The saturation field of a Heisenberg magnet on an infinite decorated chain of three sites per cell

Site i has spin sᵢ and spin vector Sᵢ (ħ = 1). H is the sum of h over all shifts of the site numbers by multiples of 3. When −BΣᵢ Sᵢᶻ is added, the fully polarized state is a ground state exactly when B ≥ B*. Enclose B* for
  (a) h = S₁·S₃ + 2S₁·S₅ + 2S₂·S₃ + S₂·S₄ + 2S₂·S₆, with spin 1/2 on sites 1 and 2; 1 on site 3
  (b) h = S₁·S₃ + 2S₁·S₅ + 3S₂·S₃ + 2S₂·S₄ + 2S₂·S₆, with all spins 3/2
  (c) h = S₁·S₃ + 3S₁·S₅ + 3S₂·S₃ + 4S₂·S₄ + 3S₂·S₆, with all spins 1/2
  (d) h = S₁·S₃ + S₁·S₅ + S₂·S₃ + S₂·S₄ + S₂·S₆, with spin 1 on sites 1 and 3; 1/2 on site 2

Bounds are rounded outwards (lower ones down, upper ones up). Percentages come from the rounded numbers as printed.

(a) Put nᵢ = sᵢ − Sᵢᶻ ≥ 0 and let J be the couplings. Counted from the polarized state, the energy is Σ Jnᵢnⱼ + Σ (B − Σⱼ Jsⱼ)nᵢ plus the transverse exchange. With |A|² = A†A, that exchange is the cross part of W/2, where
  W = (1/2)|4S₁⁺ + S₅⁺|² + (1/6)|3S₂⁺ + 4S₃⁺|² + (3/11)|S₂⁺ + S₆⁺|² + (2/33)|3S₂⁺ + 4S₆⁺|² + |S₂⁺ + S₄⁺ + S₆⁺|² + translates.
The rest of W is Σ κᵢSᵢ⁻Sᵢ⁺, and Sᵢ⁻Sᵢ⁺ = nᵢ(2sᵢ + 1 − nᵢ) ≤ 2sᵢnᵢ. Both W and Σ Jnᵢnⱼ are nonnegative and can be dropped. So no number of flips lowers the energy once B ≥ Σⱼ Jsⱼ + κᵢsᵢ at every site:
site | Σⱼ Jsⱼ | κᵢ | field
1 | 5/2 | 8 + 1 = 9 | 7
2 | 11/2 | 1/2 + 3/2 + 3/11 + 6/11 + 1 = 42/11 | 163/22
3 | 5/2 | 8/3 + 3/11 + 32/33 + 1 = 54/11 | 163/22
So B* ≤ 163/22.

One magnon, made by Σ uᵢSᵢ⁻, lowers the energy if B < Σ Jsᵢsⱼ(uᵢ − uⱼ)²/Σ sᵢuᵢ². With u = (−1, 5, −2) in every cell,
  B* ≥ [(1/2)·1² + (3/4)·6² + 2·7²]/[(1/2)·1² + (1/2)·5² + 2²] = 251/34 ≥ 7.3823.

Hence 7.3823 ≤ B* ≤ 7.4091, a gap of 0.36% of the lower bound.

(b) Now
  W = (2/3)|2S₁⁺ + S₅⁺|² + (2/9)|3S₁⁺ + S₅⁺|² + (1/6)|S₂⁺ + 2S₃⁺|² + (4/9)|2S₂⁺ + 3S₃⁺|² + (1/3)|S₂⁺ + 3S₄⁺|² + (1/2)|S₂⁺ + 2S₆⁺|² + |S₂⁺ + S₄⁺ + S₆⁺|² + translates.
It is enough that B reach these fields:
site | Σⱼ Jsⱼ | κᵢ | field
1 | 15/2 | 8/3 + 2 + 3 + 1 = 26/3 | 41/2
2 | 27/2 | 2/3 + 2/9 + 1/6 + 16/9 + 1/3 + 1/2 + 1 = 14/3 | 41/2
3 | 9 | 2/3 + 4 + 2 + 1 = 23/3 | 41/2
So B* ≤ 41/2.

With u = (−2, 5, −3) in every cell,
  B* ≥ [(9/4)·1² + 9·7² + (45/4)·8²]/[(3/2)·2² + (3/2)·5² + (3/2)·3²] = 1551/76 ≥ 20.4078.

Hence 20.4078 ≤ B* ≤ 20.5, a gap of 0.45% of the lower bound.

(c) Now
  W = (1/6)|2S₁⁺ + S₅⁺|² + (4/9)|3S₁⁺ + 2S₅⁺|² + (2/3)|S₂⁺ + 2S₃⁺|² + (5/9)|S₂⁺ + 3S₃⁺|² + (3/2)|S₂⁺ + 2S₄⁺|² + |S₂⁺ + 2S₆⁺|² + |S₂⁺ + S₄⁺ + S₆⁺|² + translates.
It is enough that B reach these fields:
site | Σⱼ Jsⱼ | κᵢ | field
1 | 4 | 2/3 + 4 + 6 + 1 = 35/3 | 59/6
2 | 13/2 | 1/6 + 16/9 + 2/3 + 5/9 + 3/2 + 1 + 1 = 20/3 | 59/6
3 | 7/2 | 8/3 + 5 + 4 + 1 = 38/3 | 59/6
So B* ≤ 59/6.

With u = (−3, 5, −2) in every cell,
  B* ≥ [(1/4)·1² + (7/4)·8² + (3/2)·7²]/[(1/2)·3² + (1/2)·5² + (1/2)·2²] = 743/76 ≥ 9.7763.

Hence 9.7763 ≤ B* ≤ 9.8334, a gap of 0.58% of the lower bound.

(d) Now
  W = (1/2)|2S₁⁺ + S₅⁺|² + (1/2)|S₂⁺ + 2S₃⁺|² + |S₂⁺ + S₄⁺ + S₆⁺|² + translates.
It is enough that B reach these fields:
site | Σⱼ Jsⱼ | κᵢ | field
1 | 2 | 2 + 1 = 3 | 5
2 | 4 | 1/2 + 1/2 + 1 = 2 | 5
3 | 2 | 2 + 1 = 3 | 5
So B* ≤ 5.

With u = (−1, 4, −1) in every cell,
  B* ≥ [2·5²]/[2·1² + (1/2)·4²] = 5. The bounds meet, so B* = 5.